Spectral gap of wires joined as a complete bipartite graph K₃,₃

The wires are AD, AE, AF, BE, BF, CD, CF of length 1; BD, CE of length 4. The Hamiltonian is −d²/dx², with ψ continuous and outgoing slopes that add up to zero at each vertex, so λ₁ = 0. Bound the gap λ₂. How far does it fall when a wire is cut at its midpoint?

Bounds are rounded outwards (lower ones down, upper ones up). Percentages and ratios come from the printed bounds.

No single cut disconnects the graph, so rearrangement compares it with a ring of the same length 15: λ₂ ≥ 4π²/225 ≥ 0.175.

From above, take ψ linear on each wire, with A = 0, B = 1, C = −1, D = −1, E = 1, F = 0.

wire | ℓ | ∫ψ′² | ∫ψ | ∫ψ²
AD | 1 | 1 | −1/2 | 1/3
AE | 1 | 1 | 1/2 | 1/3
AF | 1 | 0 | 0 | 0
BD | 4 | 1 | 0 | 4/3
BE | 1 | 0 | 1 | 1
BF | 1 | 1 | 1/2 | 1/3
CD | 1 | 0 | −1 | 1
CE | 4 | 1 | 0 | 4/3
CF | 1 | 1 | −1/2 | 1/3
all | 15 | 6 | 0 | 6

Its mean is zero, so λ₂ ≤ 6/6 = 1.

On all such functions, ∫ψ′² − 0.99∫ψ² has the diagonal (2.01, 0.27, 0.27, 0.27, 0.27, 2.01) and the off-diagonals −1.165 for ℓ = 1 and −0.91 for ℓ = 4. Of its pivots 2.01, 0.270, 0.270, −8.50, 0.058, 2.17, one is negative, so these functions' gap exceeds 0.99. The rest of a general ψ vanishes at the vertices, adds its energy without a cross term, and costs at least π²/16. By Cauchy–Schwarz, 1/λ₂ ≤ 1/0.99 + 16/π², so λ₂ ≥ 0.3800. Dividing the wires into equal elements, the same two arguments give:

length | nodes | lower | upper | width/upper | time
1 | 12 | 0.441 | 0.463 | 4.8% | 2 ms
1/2 | 27 | 0.4443 | 0.4495 | 1.2% | 3 ms
1/4 | 57 | 0.4450 | 0.4464 | 0.31% | 4 ms
1/8 | 117 | 0.44522 | 0.44554 | 0.072% | 10 ms

On a wire of length ℓ, a solution of energy k² is fixed by its end values, which allows an exact count. The number of levels below k² is Σ⌊kℓ/π⌋ plus the number of negative Gaussian pivots of the vertex matrix with diagonal Σ cot kℓ and off-diagonals −1/sin kℓ.

Here every kℓ is below π, so only the pivots count.

k | pivots, A to F | count
0.66729 | 3.81, 0.582, 0.582, −12.9, 0.00019, 4.01 | 1
0.6673 | 3.81, 0.581, 0.581, −12.9, −0.0016, 4.01 | 2

The count alone gives 0.445275 ≤ λ₂ ≤ 0.445290, and its lower bound is 2.5 times the first one.

A cut only removes a constraint, so it cannot raise λ₂. The same count is repeated for each wire.

cut | trial ψ at its vertices | new λ₂ ≥ | new λ₂ ≤ | change of midpoint
BD | 1, −1 | 0.31438 | 0.31439 | −29%
CE | −1, 1 | 0.31438 | 0.31439 | −29%
AD | 0, −1 | 0.36591 | 0.36592 | −18%
AE | 0, 1 | 0.36591 | 0.36592 | −18%
BF | 1, 0 | 0.36591 | 0.36592 | −18%
CF | −1, 0 | 0.36591 | 0.36592 | −18%
AF | 0, 0 | 0.44527 | 0.44528 | unresolved
BE | 1, 1 | 0.29854 | 0.29855 | −33%
CD | −1, −1 | 0.29854 | 0.29855 | −33%

Among these, the largest fall is 33%, for BE or CD.